Two-sided bounds on the three lowest D° levels of charges −1, −3, +6 with masses 10, 1, ∞

Particles 1, 2 and 3 have charges −1, −3, +6 and masses 10, 1, ∞, and move in continuous space. With ħ = 1,
H = p₁²/20 + p₂²/2 − 6/r₁ − 18/r₂ + 3/r₁₂,
where r₁ and r₂ are measured from particle 3.
The D° sector has L = 2 and odd parity. It has no s orbitals, so its continuum starts at E∞ = −45, the 2p energy of the pair (1, 3). Enclose its lowest levels E₁ ≤ E₂ ≤ E₃, relative to the binding energies Bₖ = E∞ − Eₖ.

Bounds and the final ranges are rounded outwards (lower ends down, upper ends up). Gaps, shortfalls and percentages come from the printed numbers, unless stated otherwise.

Dropping the repulsion. Removing the positive term 3/r₁₂ lowers every level and leaves the hydrogenic energies −180/n₁² − 162/n₂², of which those with both particles above 2p lie in the continuum. So E₁ ≥ −63.000 (2p3d), E₂ ≥ −60.500 (3d2p), E₃ ≥ −55.125 (2p4d) and E₄ ≥ −51.750 (4d2p). Particle 1's orbital is named first, and the two are coupled to L = 2. The radial functions begin 2p ∝ r₁ exp(−30r₁), 3d ∝ r₁² exp(−20r₁), 4d ∝ r₁²(1 − 5r₁) exp(−15r₁), 3d ∝ r₂² exp(−6r₂), 2p ∝ r₂ exp(−9r₂) and 4d ∝ r₂²(1 − 1.5r₂) exp(−4.5r₂).

Bazley's projection. Part of the repulsion can be put back: summed over the lowest j of these states, Cauchy–Schwarz gives 1/r₁₂ ≥ Σ |m⟩(D⁻¹)ₘₙ⟨n| with Dₘₙ = ⟨m|r₁₂|n⟩. For 2p3d, 3d2p, 2p4d and 4d2p,
D ≈ [0.590, −0.00980, −0.186, −0.00371; −0.00980, 0.332, −0.00467, −0.0341; −0.186, −0.00467, 1.17, −0.00180; −0.00371, −0.0341, −0.00180, 0.455],
3D⁻¹ ≈ [5.36, 0.176, 0.852, 0.0603; 0.176, 9.11, 0.0655, 0.685; 0.852, 0.0655, 2.70, 0.0225; 0.0603, 0.685, 0.0225, 6.65],
whose diagonal keeps 90%, 85%, 81% and 86% of their mean repulsions 5.93, 10.7, 3.34 and 7.69. Adding such a matrix, unrounded, to the j energies and diagonalizing gives the bounds below, for some of the j tried. States left out keep their energies, and are named in brackets where they set a bound.
j | up to | E₁ ≥ | E₂ ≥ | E₃ ≥ | E₄ ≥
1 | 2p3d | −60.500 (3d2p) | −57.915 | −55.125 (2p4d) | −51.750 (4d2p)
2 | 3d2p | −57.916 | −55.125 (2p4d) | −51.750 (4d2p) | −51.480 (2p5d)
3 | 2p4d | −57.783 | −52.299 | −51.750 (4d2p) | −51.480 (2p5d)
4 | 4d2p | −57.783 | −52.299 | −51.480 (2p5d) | −51.459
5 | 2p5d | −57.745 | −52.234 | −51.459 | −49.640
14 | 2p13d | −57.701 | −52.178 | −51.455 | −49.589

Temple and Lehmann. Take the bound on E₄ as ρ = −49.589. No level lies between E₃ and ρ, so (H − E₃)(H + 49.589) ≥ 0. Any ψ with ⟨H⟩ < −49.589 and variance σ² then gives E₃ ≥ ⟨H⟩ − σ²/(−49.589 − ⟨H⟩). Temple's bound uses the third Rayleigh–Ritz function, and Lehmann's the function that maximizes the right-hand side, among
ψ = [Aw₂P(Ω) + Aw₁P(Ω − 2)] exp(−30r₁ − 5.1r₂) + [Aw₁P(Ω − 1) + Aw₂P(Ω − 2)] exp(−10r₁ − 9r₂) + [Aw₂P(Ω − 2) + Aw₁P(Ω − 3)] exp(−35r₁ − 35r₂),
where wⱼ = xⱼ + iyⱼ, A = w₁z₂ − z₁w₂, and each P(n) is any polynomial of degree n in r₁, r₂, r₁₂ (absent for n < 0). For φ = Aw₂ exp(−30r₁ − 5.1r₂), with θᵢ the angle at particle i,
Hφ/φ ≈ −58.005 − 2.7/r₂ + 3/r₁₂,
[H, r₁₂]φ/φ ≈ −3.2/r₁₂ + 3 cos θ₁ + 5.1 cos θ₂ + w₁/(w₂r₁₂),
so a factor 1 + 1.36r₁₂ cancels φ's pole at r₁₂ = 0. The table gives the Ritz upper bound, that function's variance, the two lower bounds, and the gap from Lehmann to Ritz.
Ω | terms | Ritz | σ² | Temple | Lehmann | gap/B₃ | seconds
1 | 5 | −47.8 | 18.0 | – | – | – | 0.02
2 | 17 | −49.804 | 17.0 | −129 | −52.5 | 0.49 | 0.07
3 | 43 | −50.403 | 3.86 | −55.2 | −52.1 | 0.31 | 0.2
4 | 89 | −50.465 | 0.497 | −51.04 | −50.79 | 0.059 | 0.5
5 | 161 | −50.470 | 0.0970 | −50.59 | −50.509 | 0.0071 | 1
6 | 265 | −50.4705 | 0.0182 | −50.492 | −50.4756 | 9.3e-4 | 4
Up to Ω = 1 the Ritz value exceeds −49.589, so no lower bound is given. Interval arithmetic certifies −50.4756 ≤ E₃ ≤ −50.4705, and the upper bound gives the scale B₃ ≈ 5.471.

Uncertified moments of three trial functions for E₃, where a cusp is the mean logarithmic slope of ψ/A at contact:
function | Ritz, Ω = 2 | Lehmann, Ω = 2 (mostly level 2) | Ritz, Ω = 6
⟨r₁⟩ | 0.2327 | 0.08351 | 0.1946
⟨r₂⟩ | 0.3151 | 1.124 | 0.3307
⟨r₁₂⟩ | 0.4085 | 1.128 | 0.4006
⟨1/r₁₂⟩ | 2.908 | 1.206 | 3.084
cusp in r₁ (Kato's value: −30) | −30.78 | −30.01 | −30.01

Level 2. The lower bound on E₃, rounded down, now serves as ρ = −50.48, with
ψ = [Aw₂P(Ω) + Aw₁P(Ω − 2)] exp(−30r₁ − 4.9r₂) + [Aw₁P(Ω − 1) + Aw₂P(Ω − 2)] exp(−9.8r₁ − 9r₂) + [Aw₂P(Ω − 2) + Aw₁P(Ω − 3)] exp(−35r₁ − 35r₂). Its first term has Hφ/φ ≈ −57.005 − 3.3/r₂ + 3/r₁₂.
Ω | terms | Ritz | σ² | Temple | Lehmann | gap/B₂ | seconds
1 | 5 | −50.703 | 15.5 | −121 | −57.6 | 0.98 | 0.03
2 | 17 | −51.914 | 3.00 | −54.1 | −52.56 | 0.092 | 0.1
3 | 43 | −52.046 | 0.660 | −52.47 | −52.098 | 0.0074 | 0.3
4 | 89 | −52.0593 | 0.0823 | −52.112 | −52.0645 | 7.4e-4 | 0.6
5 | 161 | −52.06023 | 0.00653 | −52.0644 | −52.06072 | 6.9e-5 | 2
6 | 265 | −52.0602719 | 4.25e-4 | −52.06055 | −52.060323 | 7.2e-6 | 4
At Ω = 2, by the unrounded values, Lehmann gives up about 0.063 in ⟨H⟩ to cut σ² from 3.00 to 0.965. So −52.060323 ≤ E₂ ≤ −52.0602719, and the upper bound gives the scale B₂ ≈ 7.060.

A certificate of 9 terms:
ψ = (1 − 1.14r₂ + 0.663r₁₂ + 1.43r₂² − 0.481r₁r₂ − 1.23r₂r₁₂ + 0.478r₁r₁₂ − 1.75r₂³ + 0.229r₂r₁₂²) Aw₂ exp(−30r₁ − 4.9r₂)
has ⟨H⟩ ≈ −52.0235 and σ² ≈ 0.133. Subtracting 0.133/1.5435 gives E₂ ≥ −52.110, which is 0.0070 B₂ short of the upper bound. Refitting without each term in turn, with unrounded coefficients, multiplies the shortfall by 50, 2.9, 1.9, 1.5, 1.0, 1.4, 1.0, 6.2, 1.1.

What mattered for E₂. With the space at Ω = 4 restricted in one way at a time, the unrounded bounds lie this far from the unrounded Ritz value at Ω = 6, in units of B₂:
restriction | terms | Ritz above | Lehmann below
full space | 89 | 1.3e-4 | 5.9e-4
without exp(−9.8r₁ − 9r₂) | 59 | 5.4e-4 | 8.9e-4
without exp(−35r₁ − 35r₂) | 75 | 1.5e-4 | 7.5e-4
no r₁₂ in P | 46 | 3.7e-4 | 0.011
even powers of r₁₂ in P | 59 | 1.9e-4 | 0.0048
P linear in r₁₂ | 72 | 1.3e-4 | 6.5e-4
P quadratic in r₁₂ | 84 | 1.3e-4 | 6.0e-4
only the factor Aw₂ | 55 | 0.0014 | 0.0015
exact cusps for each factor and exponential | 51 | 4.3e-4 | 0.0019

Level 1. The lower bound on E₂, rounded down, now serves as ρ = −52.07, with
ψ = [Aw₂P(Ω) + Aw₁P(Ω − 2)] exp(−30r₁ − 6.5r₂) + [Aw₁P(Ω − 1) + Aw₂P(Ω − 2)] exp(−13r₁ − 9r₂) + [Aw₂P(Ω − 2) + Aw₁P(Ω − 3)] exp(−35r₁ − 35r₂). Its first term has Hφ/φ ≈ −66.125 + 1.5/r₂ + 3/r₁₂.
Ω | terms | Ritz | σ² | Temple | Lehmann | gap/B₁ | seconds
0 | 1 | −56.4 | 18.4 | −60.7 | −60.7 | 0.34 | 0.01
1 | 5 | −57.46 | 2.23 | −57.88 | −57.65 | 0.015 | 0.02
2 | 17 | −57.5466 | 0.316 | −57.605 | −57.558 | 9.1e-4 | 0.08
3 | 43 | −57.55200 | 0.0305 | −57.5576 | −57.55272 | 5.7e-5 | 0.2
4 | 89 | −57.552246 | 0.00174 | −57.55257 | −57.552304 | 4.6e-6 | 0.6
5 | 161 | −57.5522547 | 1.27e-4 | −57.552278 | −57.5522619 | 5.7e-7 | 2
6 | 265 | −57.55225507 | 1.45e-5 | −57.5522578 | −57.5522563 | 9.8e-8 | 5
So −57.5522563 ≤ E₁ ≤ −57.55225507, and the upper bound gives the scale B₁ ≈ 12.55.

A certificate of 8 terms:
ψ = (1 + 1.1r₂ + 0.42r₁₂ + 0.83r₂² − 2.6r₁r₂ + 2.5r₁r₁₂ + 0.98r₂³) Aw₂ exp(−30r₁ − 6.5r₂) + (0.016r₁) Aw₁ exp(−13r₁ − 9r₂)
has ⟨H⟩ ≈ −57.54588 and σ² ≈ 0.0752. Subtracting 0.0752/5.47588 gives E₁ ≥ −57.5597, which is 5.9e-4 B₁ short of the upper bound. Refitted without each term in turn, the shortfall grows by factors of 60, 3.4, 2.0, 1.3, 1.5, 1.5, 1.4, 1.0.

Lehmann's bound on E₁ at Ω = 4, with other proved values of ρ, each rounded down, and its shortfall from the upper bound −57.55225507:
level that ρ bounds, and how | ρ | E₁ ≥ | shortfall/B₁
E₂, Bazley, j = 2 | −55.13 | −57.552410 | 1.2e-5
E₂, Bazley, j = 14 | −52.18 | −57.552308 | 4.2e-6
E₂, as above | −52.07 | −57.552304 | 3.9e-6

Bazley's slack. At j = 14, with an eigenvector of about 0.981 2p3d − 0.18 2p4d − 0.046 2p5d − 0.027 3d2p + …, the bound E₁ ≥ −57.701 falls short of the best upper bound by 0.012 B₁. By the unrounded bounds, adding the single state 3p3d recovers 0.29% of the shortfall, 3d3p 1.0%, 3p4d 0.016%, 3d4p 0.024%, 3d4f 2.4% and 4p3d 0.022%. These gains needn't add, and these states together recover 3.8%.

What follows. Far out, particle 2 feels −15/r, so B = 112.5/ν² defines an effective quantum number ν. Particle 1 doesn't stay in its 2p orbital, of mean radius 0.0833, in E₃ (⟨r₁⟩ ≈ 0.195), so ν isn't given there. The last 3 columns show how far each lower bound falls short of the best upper one, divided by that level's scale.
k | Bₖ | ν | no repulsion | Bazley | Lehmann
1 | 12.55225507 to 12.55225630 | 2.9937 to 2.9938 | 0.43 | 0.012 | 9.8e-8
2 | 7.0602719 to 7.0603230 | 3.9917 to 3.9918 | 1.2 | 0.017 | 7.2e-6
3 | 5.4705 to 5.4756 | – | 0.85 | 0.18 | 9.3e-4